Free energy of a mixed-spin Heisenberg cluster of seven sites

Quantum spins a, b, c, d of size 1/2 and e, f, g of size 1 have H = ΣJ S·S′ = a·b + a·c + a·d + a·e + b·c + b·d + b·f + c·d + c·f + d·g. With ħ and Boltzmann's constant 1, bound F = −T ln Z at T = 1.

Bounds are rounded outwards (lower ones down, upper ones up), and the gaps between them come from the printed numbers.

There are 2⁴ × 3³ = 432 states. With X = S(S + 1) = 3/4 and 2, the means mₙ of Hⁿ over them are m₁ = 0, m₂ = ΣJ²XX′/3 = (6×(3/4)² + 4×(3/4)×2)/3 = 25/8 and, with five triangles, abc, abd, acd, bcd and bcf, m₃ = (2/3)ΣΠ(JX) − ΣJ³XX′/6 = (2/3)(4×27/64 + 9/8) − (75/8)/6 = 5/16. Exact integer traces give the next ones as 95/4, 5/32, 30315/128, −61159/768.

Adding angular momenta, a·(b + c + e) ≥ −3/2, d·(a + b + c + g) ≥ −7/4 and (b·c + b·f + c·f) ≥ −7/4, so H ≥ −5. Parallel spins give the ceiling 7/2.

Z/432 is the mean over the spectrum of φ(x) = exp(−x), whose derivatives alternate in sign. A Gauss, Radau or Lobatto rule replaces the spectrum by a few weighted nodes with the same first K moments. It fixes none, one or both of those two ends as nodes, and the others are the roots of an orthogonal polynomial. By Hermite's remainder it overestimates Z if it has a node at −5, and otherwise underestimates it.
K = 2: Radau gives (1/9) φ(−5) + (8/9) φ(5/8) ≈ 16.49 + 0.48, so F ≥ −8.900.
   Radau gives (98/123) φ(−25/28) + (25/123) φ(7/2) ≈ 1.946 + 0.006, so F ≤ −6.737.
K = 3: Lobatto gives (351/7276) φ(−5) + 0.8030 φ(−8/23) + (895/6018) φ(7/2) ≈ 7.160 + 1.137 + 0.004, so F ≥ −8.185.
   Gauss, from the roots of 40x² − 4x − 125, gives 0.5141 φ((1 − 3√139)/20) + 0.4859 φ((1 + 3√139)/20) ≈ 2.867 + 0.079, so F ≤ −7.148.
K = 4: Radau, from the roots of 716x² − 786x − 1791, gives 0.022282 φ(−5) + 0.6159 φ(−1.125) + 0.36185 φ(2.223) ≈ 3.307 + 1.897 + 0.039, so F ≥ −7.726.
   Radau, from the roots of 1404x² + 2360x − 2155, gives 0.31028 φ(−2.3375) + 0.5939 φ(0.6566) + 0.09580 φ(7/2) ≈ 3.213 + 0.308 + 0.003, so F ≤ −7.328.
K = 5: Lobatto, from the roots of 16916x² + 11608x − 31817, gives 0.01134 φ(−5) + 0.4230 φ(−1.757) + 0.48573 φ(1.0706) + 0.07994 φ(7/2) ≈ 1.683 + 2.451 + 0.167 + 0.002, so F ≥ −7.528.
   Gauss, from the roots of 7144x³ + 1636x² − 54458x − 7345, gives 0.1865 φ(−2.811) + 0.5912 φ(−0.1347) + 0.2223 φ(2.716) ≈ 3.101 + 0.676 + 0.015, so F ≤ −7.401.
K = 6: Radau, from the roots of x³ − 0.8540x² − 6.434x + 1.681, gives 0.006003 φ(−5) + 0.27522 φ(−2.2845) + 0.5379 φ(0.2552) + 0.1809 φ(2.883) ≈ 0.891 + 2.703 + 0.417 + 0.010, so F ≥ −7.460.
   Radau, from the roots of x³ + 2.17133x² − 4.35801x − 4.00942, gives 0.118237 φ(−3.15064) + 0.5095 φ(−0.7401) + 0.3108 φ(1.719) + 0.06151 φ(7/2) ≈ 2.7610 + 1.0680 + 0.0557 + 0.0019, so F ≤ −7.425.

Twenty traces took 0.06 s. Gaps are relative to −T ln 432 − F, which is 1.37 at the last row's midpoint, and K = 11 is skipped.
K | F ≥ | F ≤ | gap
6 | −7.460 | −7.425 | 2.6%
7 | −7.4430 | −7.4344 | 0.63%
8 | −7.4384 | −7.4365 | 0.14%
9 | −7.43732 | −7.43696 | 0.026%
10 | −7.437130 | −7.437065 | 0.0047%
12 | −7.4370877 | −7.4370860 | 0.00012%
13 | −7.43708650 | −7.43708631 | 1.4×10⁻⁵%
For the lower bound at K = 6, the bond-by-bond floor −17/2 gives −7.574, and the floor −4.20 from a certified diagonalization gives −7.448.

The susceptibility has χT = tr M²e^(−H/T)/Z, with M = ΣSᶻ. The same rules bound that trace, on the spectrum weighted by M², and it is divided by the opposite bound on Z. The mean of M² over all states is ΣX/3 = 3, that of M²H is (2/9)ΣJXX′ = 25/12, and higher powers of H give 45/4, 965/48, 13699/144, 13615/64. With K = 12:
T | F ≥ | F ≤ | χT ≥ | χT ≤
4 | −24.658 | −24.657 | 2.536 | 2.537
2 | −12.883 | −12.882 | 2.174 | 2.175
1 | −7.438 | −7.437 | 1.648 | 1.649
1/2 | −5.268 | −5.266 | 1.042 | 1.049
1/4 | −4.65 | −4.57 | 0.45 | 0.98